Band minimum with Rashba spin–orbit coupling, in an oblique lattice with plane group p1

A spin-½ particle in the infinite plane has H = p² + 1.5 p₁σy − 1.5 p₂σx + V, where p₁ and p₂ are the components of −i∇ along ∇x and across it (on the side of ∇y), and

V = 0.3 C₁ + 0.2 C₂ + 0.2 C₃
C₁ = cos x
C₂ = sin y
C₃ = cos(x + y)

The coordinates are the phases bᵢ·r of the cell's reciprocal basis, so ∇² = ∂x² + 0.5∂x∂y + 2∂y², with energies in units of ħ²b₁²/2m. Reciprocal vectors G = (h, j) have integer entries, and |G|² = h² + 0.5hj + 2j². Bound its least energy E₁ over all Bloch vectors. Γ is the point k = 0.

Bounds are rounded outwards (lower ones down, upper ones up), and squared distances are rounded up. Percentages come from the printed numbers.

Term by term V ≥ −(0.3×1 + 0.2×1 + 0.2×1) = −0.7, and subdividing the cell proves V ≥ v = −0.61. First bound E₀, the least energy of p² + V, whose eigenfunction is positive and so fully symmetric.

function | t = p² | mean square
f₁ = 1 | 0 | 1
f₂ = cos x | 1 | 1/2
f₃ = cos y | 2 | 1/2
f₄ = sin y | 2 | 1/2
f₅ = sin(x − y) | 2.5 | 1/2
f₆ = cos(x + y) | 3.5 | 1/2
f₇ = sin(x + y) | 3.5 | 1/2
f₈ = cos 2x | 4 | 1/2
f₉ = cos(2x + y) | 7 | 1/2

C₁f₁ = f₂
C₂f₁ = f₄
C₃f₁ = f₆
Vf₁ = 0.3 f₂ + 0.2 f₄ + 0.2 f₆
C₁f₂ = (1/2) f₁ + (1/2) f₈
C₂f₂ = −(1/2) f₅ + (1/2) f₇
C₃f₂ = (1/2) f₃ + (1/2) f₉
Vf₂ = 0.15 f₁ + 0.1 f₃ − 0.1 f₅ + 0.1 f₇ + 0.15 f₈ + 0.1 f₉

Orthogonal to f₁ and f₂, p² + V ≥ t + v ≥ 1 − 0.61 = 0.39. So E = −0.064 is a lower bound if the Schur complement of p² + V − E on f₁ and f₂ is nonnegative. Each other function lowers that by at most the product of its couplings over t + v − E, which leaves [[a, b], [b, c]], with
a = 0.064 − 0.02/1.454 − 0.02/2.954 ≥ 0.0434
c = 0.532 − 0.005/1.454 − 0.005/1.954 − 0.005/2.954 − 0.01125/3.454 − 0.005/6.454 ≥ 0.5202
b = 0.15
As a > 0 and ac ≥ b², E₀ ≥ −0.064. From above, f₁ + u f₂ has energy (0.3 u + 0.5 u²)/(1 + 0.5 u²), and u = −0.29 gives E₀ ≤ −0.043. More functions give −0.0593 ≤ E₀ ≤ −0.0592.

Without V the least energy is min [p² − 1.5 |p|] = −0.5625, so E₁ ≥ −1.173. Multiplying the minimizing spinor plane wave by that eigenfunction gives E₁ ≤ E₀ − 0.5625 ≤ −0.621. Completing squares, H = (p₁ + 0.75σy)² + (p₂ − 0.75σx)² − 1.125 + V. A gauge field, even a matrix one, can't bring the kinetic energy below that of the spinor's modulus, so this diamagnetic inequality gives E₁ ≥ E₀ − 1.125 ≥ −1.185. Or give a share s of p² to the spin terms and the rest to V, and add the two parts' least energies. These rows include the best of s = 0.1, 0.2, …, 0.9:

s | spin part ≥ | lattice part ≥ | E₁ ≥
0.6 | −0.938 | −0.135 | −1.073
0.8 | −0.704 | −0.220 | −0.924

The equal energies at ±k (time reversal) leave 1/2 of the zone, a polygon with corners (4/31, −16/31), (−4/31, 16/31), (19/31, −14/31), (12/31, 14/31) and (12/31, −17/31). Keep 78 spinor waves, and use H ≥ p² − 1.5 |p| − 0.61 on the rest, with |p| ≥ |G| − max |k|, in a Schur complement at energy 0.7, to get a lower matrix. Cut the domain into cells, and let μ be the lower matrix's least eigenvalue at k, which is at most the lowest band there. For any point c, μ − |k − c|² is concave in k, so its least value at the corners bounds the whole cell. With rounded entries, eight triangles give E₁ ≥ −0.836:

corners | μ there | c | squared distance to c | least difference
(0, 0), (−4/31, 16/31), (6/31, 7/31) | −0.593, −0.713, −0.673 | (−0.08, 0.32) | 0.199, 0.075, 0.080 | −0.792
(4/31, −16/31), (0, 0), (8/31, −1/31) | −0.713, −0.593, −0.643 | (0.18, −0.31) | 0.093, 0.197, 0.172 | −0.815
(4/31, −16/31), (19/31, −14/31), (8/31, −1/31) | −0.713, −0.731, −0.643 | (0.32, −0.34) | 0.116, 0.095, 0.184 | −0.829
(4/31, −16/31), (19/31, −14/31), (12/31, −17/31) | −0.713, −0.731, −0.731 | (0.39, −0.48) | 0.076, 0.055, 0.010 | −0.789
(6/31, 7/31), (−4/31, 16/31), (12/31, 14/31) | −0.673, −0.713, −0.731 | (0.15, 0.47) | 0.116, 0.076, 0.055 | −0.789
(8/31, −1/31), (0, 0), (12/31, 14/31) | −0.643, −0.593, −0.731 | (0.23, 0.27) | 0.180, 0.230, 0.105 | −0.836
(8/31, −1/31), (1/2, 0), (12/31, 14/31) | −0.643, −0.596, −0.731 | (0.33, 0.25) | 0.175, 0.133, 0.091 | −0.822
(8/31, −1/31), (19/31, −14/31), (1/2, 0) | −0.643, −0.731, −0.596 | (0.47, −0.29) | 0.151, 0.062, 0.174 | −0.794

Ritz's value at about (0.588, −0.437), found by the bisection below, gives E₁ ≤ −0.731434. The slack is the distance to the best upper bound, as a share of E₀ − E₁ ≈ 0.672. Now bisect the worst cell repeatedly, each half keeping its parent's bound if that is better. Here the corner values and distances aren't rounded.

method | E₁ ≥ | slack | time
diamagnetic | −1.185 | 67% | –
sharing, s = 0.8 | −0.924 | 29% | –
three triangles | −1.251 | 77% | 20 ms
eight triangles | −0.831 | 15% | 76 ms
30 triangles | −0.744 | 1.9% | 0.2 s
120 triangles | −0.731442 | 0.0012% | 1.1 s

So −0.731442 ≤ E₁ ≤ −0.731434. At Γ the band is at least −0.593, so the minimum isn't there. The spin terms gain between 1.19 and 1.20 times what they do without V. At other couplings:

spin–orbit terms times | E₀ − E₁ | without V | a near-best k
0.5 | [0.167, 0.168] | 0.141 | (0.39, −0.19)
1 | [0.672, 0.673] | 0.563 | (0.59, −0.44)
1.5 | [1.419, 1.420] | 1.266 | (0.10, −0.29)